Lowest level of a quantum-well structure with 450 meV barriers

In this cross-section the outer rectangles reach to infinity. The inner columns are 5, 3 and 8 nm wide, and the inner rows, from the top, 8 and 4 nm high.

  1    2    3    4    5
 [6]  [7]  [8]  [9]  10
 11  [12] [13] [14]  15
 16   17  [18]  19   20

Brackets mark the well material, with V = 0 and effective mass m = 0.025. Elsewhere V = 450 meV and m = 0.067. Bound the lowest level E of −∇·c∇ + V in the plane, where c = (38.1/m) meV·nm², and its binding energy below the continuum of the quantum wells. Where is the coarse lower bound's slack?

Bounds, including those on the binding energy, are rounded outwards (lower ones down, upper ones up). Gaps and binding energies come from the printed bounds.

In meV and nm, c = 1524 in the well and 568.7 outside. Motion along any one column or row costs at least that line's one-dimensional lowest level ε.

line | well widths | ε ≥
column 1, 6, 11, 16 | 8 nm | 80.3
column 2, 7, 12, 17 | 12 nm | 47.4
column 3, 8, 13, 18 | unbounded | 0
column 4, 9, 14, 19 | 12 nm | 47.4
column 5, 10, 15, 20 | no well | 450
row 1, 2, 3, 4, 5 | no well | 450
row 6, 7, 8, 9, 10 | unbounded | 0
row 11, 12, 13, 14, 15 | 16 nm | 31.4
row 16, 17, 18, 19, 20 | 3 nm | 216.4

The outermost lines put the continuum's edge between 80.393 and 80.394. With ε as the potential along the other axis, and the smaller c throughout, the adiabatic bound is E ≥ 44.4 by columns and 32.5 by rows. Hard walls around a 16×12 nm rectangle give E ≤ 1524×25π²/2304 ≤ 163.3, too high to show binding.

Hersch's method gives each shared border its own number p, and adds p∫ψ² over that border to the energy on one side and −p∫ψ² on the other, which changes nothing in total. Each rectangle then separates into intervals with these Robin coefficients at their ends (c∂ψ/∂n + pψ = 0), and E is at least the lowest rectangle's level. The table gives each interval's two coefficients and its ground state, with rounded constants and coordinates measured within the rectangle, and adds up the exact levels, each rounded down.

rectangle | x ends: ground state | y ends: ground state | level ≥
1 | (open, −35): exp(0.0615x) | (−465, open): exp(−0.818y) | 450 − 2.2 − 380.3 = 67.5
2 | (35, −5): cos(0.0959x − 0.57) | (−470, open): exp(−0.827y) | 450 + 5.2 − 388.5 = 66.7
3 | (5, 10): cos(0.0934x − 0.094) | (−470, open): exp(−0.827y) | 450 + 4.9 − 388.5 = 66.4
4 | (−10, 335): sin(0.151(8−x) + 0.25) | (−475, open): exp(−0.835y) | 450 + 12.8 − 396.8 = 66.0
5 | (−335, open): exp(−0.589x) | (−325, open): exp(−0.572y) | 450 − 197.4 − 185.8 = 66.8
6 | (open, −125): exp(0.0820x) | (390, 465): cos(0.224y − 0.85) | −10.3 + 76.3 = 66.0
7 | (125, −20): cos(0.107x − 0.66) | (110, 470): sin(0.179(8−y) + 0.53) | 17.3 + 48.6 = 65.9
8 | (20, 45): cos(0.118x − 0.11) | (85, 470): sin(0.172(8−y) + 0.51) | 21.3 + 45.0 = 66.3
9 | (−45, 475): sin(0.120(8−x) + 0.37) | (80, 475): sin(0.171(8−y) + 0.50) | 22.0 + 44.5 = 66.5
10 | (−475, open): exp(−0.835x) | (30, 325): sin(0.190(8−y) + 0.32) | 450 − 396.8 + 20.5 = 73.7
11 | (open, −255): exp(0.448x) | (335, −390): cosh(0.686y + 1.3) | 450 − 114.4 − 267.9 = 67.7
12 | (255, −35): cos(0.142x − 0.87) | (405, −110): sin(0.152y + 0.52) | 30.5 + 35.2 = 65.7
13 | (35, 60): cos(0.143x − 0.16) | (335, −85): cos(0.153y − 0.96) | 31.0 + 35.7 = 66.7
14 | (−60, 490): sin(0.112(8−x) + 0.34) | (410, −80): sin(0.176y + 0.58) | 19.1 + 46.9 = 66.0
15 | (−490, open): exp(−0.862x) | (445, −30): sin(0.262y + 0.32) | 450 − 422.3 + 39.1 = 66.8
16 | (open, −325): exp(0.572x) | (open, −335): exp(0.589y) | 450 − 185.8 − 197.4 = 66.8
17 | (325, −230): sinh(0.402x + 0.87) | (open, −405): exp(0.712y) | 450 − 91.9 − 288.5 = 69.6
18 | (230, 220): cos(0.303x − 0.46) | (open, −335): exp(0.220y) | 139.5 − 73.7 = 65.8
19 | (−220, 130): cosh(0.387(8−x) + 0.68) | (open, −410): exp(0.721y) | 450 − 85.3 − 295.7 = 69.0
20 | (−130, open): exp(−0.229x) | (open, −445): exp(0.783y) | 450 − 29.8 − 348.3 = 71.9

Hence E ≥ 65.7, set by rectangle 12. Subdividing tightens this. Each row below uses the optimal p on its grid for the lower bound, and Rayleigh–Ritz with piecewise biquadratic functions for the upper one. Those end in exponential tails.

parts per inner side | per open side | numbers p | lower | upper | gap/binding | time
1 | 1 | 31 | 66.32 | 72.77 | 54% | 10 ms
2 | 2 | 142 | 67.96 | 68.78 | 6.9% | 40 ms
4 | 4 | 604 | 68.28 | 68.48 | 1.7% | 80 ms
8 | 8 | 2488 | 68.390 | 68.441 | 0.43% | 0.4 s
16 | 17 | 10676 | 68.423 | 68.437 | 0.12% | 2.3 s

It binds by 11.956 to 11.971 meV (the table divides by the first), where the adiabatic bound allows 36.0 and the certificate 14.7.

With undivided rectangles, the best p makes all 20 levels equal, and their Lagrange multipliers act as probabilities. On the best trial state the 20 inequalities have a total slack of 68.437 − 66.32 ≈ 2.1. The shares, uncertified, are:

rectangle | multiplier | trial probability | slack
9 | 20.3% | 21.8% | 0.4%
7 | 19.9% | 20.4% | 6.2%
6 | 18.3% | 16.8% | 7.5%
8 | 13.8% | 14.6% | 0.6%
14 | 8.3% | 8.4% | 1.1%
12 | 7.3% | 6.5% | 8.6%
13 | 5.8% | 5.7% | 1.4%
18 | 1.7% | 1.1% | 7.9%
11 | 0.9% | 1.0% | 36.6%
19 | 0.7% | 0.7% | 15.3%
1 | 0.6% | 0.6% | 0.1%
2 | 0.5% | 0.5% | <0.1%
17 | 0.6% | 0.5% | 12.8%
4 | 0.5% | 0.5% | 0.1%
20 | <0.1% | <0.1% | 0.6%
the other five together | 0.8% | 0.9% | 0.8%